Weighted Anderson clusters for a spin-½ Heisenberg strip with four sites, one square and one pendant spin per cell

Each cell n ∈ ℤ has spins aₙ, bₙ, cₙ and dₙ of length ½ (ħ = 1), and

H = Σₙ [aₙ·bₙ + aₙ·cₙ + 1.5 (cₙ·dₙ + cₙ·cₙ₊₁) + dₙ·aₙ₊₁].

Bound the ground-state energy per cell, e, by sharing each coupling among its copies in a finite cluster, equally and then optimally.

Gaps and percentage ranges come from the printed, rounded bounds, and the ranges are rounded outwards (lower ends down, upper ends up).

If the translates of K add up to H, then e is at least K's lowest level. All bounds are verified and rounded outwards. On the consecutive sites c₁, d₁, a₂, b₂, c₂ (written c₁…c₂), equal shares give

K = a₂·b₂ + a₂·c₂ + (3/2) (c₁·d₁ + c₁·c₂) + d₁·a₂.

The sectors of K begin at −2.697 for total spin ½ (5 multiplets), −1.177 for 3/2 (4) and 1.5 for 5/2 (1). The lowest is a root of 32λ³ + 128λ² + 98λ − 39. So e ≥ −2.697.

On c₁…a₃, equal shares give

K = a₂·b₂ + a₂·c₂ + (3/4) (c₁·d₁ + c₂·d₂) + (3/2) c₁·c₂ + (1/2) (d₁·a₂ + d₂·a₃).

The sectors of K begin at −2.64104 for total spin ½ (14 multiplets), −2.072 for 3/2 (14), −0.936 for 5/2 (6) and 1.5 for 7/2 (1). So e ≥ −2.642.

The lowest multiplet has ⟨c₁·d₁⟩ = −0.40 and ⟨c₂·d₂⟩ = −0.25; ⟨d₁·a₂⟩ = −0.30 and ⟨d₂·a₃⟩ = −0.64. To first order, moving part of a positive coupling to a copy with a higher mean raises the level. Optimizing and rounding gives

K = a₂·b₂ + a₂·c₂ + 0.5 c₁·d₁ + c₂·d₂ + 1.5 c₁·c₂ + 0.75 d₁·a₂ + 0.25 d₂·a₃.

The sectors of K begin at −2.568 for total spin ½, −2.220 for 3/2, −1.039 for 5/2 and 1.5 for 7/2. So e ≥ −2.568. This cluster's −2.567 in the table below uses the shares before rounding.

Matrix-product states of bond dimension χ give e ≤ −2.104 (χ = 2), −2.249 (χ = 4), −2.289 (χ = 8), −2.297 (χ = 16) and −2.298 (χ = 32 to 48). For 13 of the 30 clusters tried, picked by their results, the table has the lower bound with equal shares, that level's total spin, and the bound with optimized shares. A gap is the distance to −2.298 as a fraction of |e| ≈ 2.298.

cluster | spins | states | equal shares | total spin | gap | optimized | gap | time
c₁…c₂ | 5 | 32 | −2.697 | ½ | 17% | −2.697 | 17% | 0.01 s
c₁…d₂ | 6 | 64 | −2.616 | 0 | 14% | −2.614 | 14% | 0.02 s
c₁…a₃ | 7 | 128 | −2.642 | ½ | 15% | −2.567 | 12% | 0.03 s
a₁…d₂ | 8 | 256 | −2.664 | 0 | 16% | −2.559 | 11% | 0.07 s
a₁…a₃ | 9 | 512 | −2.649 | ½ | 15% | −2.533 | 10% | 0.07 s
b₁…b₃ | 9 | 512 | −2.621 | ½ | 14% | −2.567 | 12% | 0.08 s
c₁…c₃ | 9 | 512 | −2.482 | ½ | 8.0% | −2.385 | 3.8% | 0.1 s
d₁…d₃ | 9 | 512 | −2.556 | ½ | 11% | −2.534 | 10% | 0.09 s
c₁…d₃ | 10 | 1024 | −2.454 | 0 | 6.8% | −2.384 | 3.7% | 0.2 s
c₁…a₄ | 11 | 2048 | −2.455 | ½ | 6.8% | −2.373 | 3.3% | 0.3 s
d₁…c₄ | 12 | 4096 | −2.459 | 1 | 7.0% | −2.371 | 3.2% | 0.3 s
c₁…c₄ | 13 | 8192 | −2.423 | ½ | 5.4% | −2.346 | 2.1% | 0.9 s
c₁…d₄ | 14 | 16384 | −2.406 | 0 | 4.7% | −2.345 | 2.0% | 4 s

So −2.345 ≤ e ≤ −2.298. The lower bound comes from the row c₁…d₄, whose shares are listed below. Optimized, c₁…c₃ already beats the −2.406 of 14 spins with equal shares. The cluster b₁…b₃, which cuts a₁·b₁, a₁·c₁, c₀·c₁ on the left and a₃·c₃, c₂·c₃ on the right, leaves an optimized gap of 0.269, which is 3.1 times the 0.087 of c₁…c₃, which cuts a₁·c₁, c₀·c₁ on the left and c₃·d₃, c₃·c₄ on the right. On c₁…a₄ optimizing gains 0.082. With the rest kept equal, reweighting aₙ·bₙ, aₙ·cₙ and dₙ·aₙ₊₁ alone recovers 38% of the unrounded gain; cₙ·dₙ and cₙ·cₙ₊₁ alone, 58% (separate gains need not add up).

On c₁…d₄, the rounded shares below, listed from left to right, prove e ≥ −2.345. At the optimum, some state of the lowest level gives all copies of a term one mean. The means are uncertified.

term | copies' means at equal shares | new shares | common mean at the optimum | trial state
aₙ·bₙ | −0.57, −0.56, −0.56 | 0.22, 0.56, 0.22 | −0.571 | −0.597
aₙ·cₙ | −0.25, −0.24, −0.26 | 0.4, 0.53, 0.07 | −0.246 | −0.229
cₙ·dₙ | −0.55, −0.42, −0.45, −0.56 | 0.05, 0.69, 0.71, 0.05 | −0.483 | −0.513
cₙ·cₙ₊₁ | −0.37, −0.29, −0.33 | 0.37, 0.76, 0.37 | −0.311 | −0.264
dₙ·aₙ₊₁ | −0.33, −0.36, −0.36 | 0.14, 0.53, 0.33 | −0.336 | −0.307

The classical energy is −1.5, so fluctuations deepen it by 53.2 to 56.4%. Linear spin-wave theory gives −2.1805, above [−2.345, −2.298].

With coupling J on aₙ·bₙ, aₙ·cₙ and dₙ·aₙ₊₁, the cluster c₁…a₃ has these rounded best shares. The upper bounds use χ ≤ 16.

J | equal-share bound | shares of cₙ·dₙ | dₙ·aₙ₊₁ | e ≥ | e ≤
0.25 | −1.725 | 0.58, 0.92 | 0.12, 0.13 | −1.724 | −1.501
0.5 | −2.004 | 0.5, 1 | 0.3, 0.2 | −1.992 | −1.750
1.5 | −3.320 | 0.5, 1 | 1.25, 0.25 | −3.164 | −2.874
2 | −4.015 | 0.25, 1.25 | 1.75, 0.25 | −3.770 | −3.465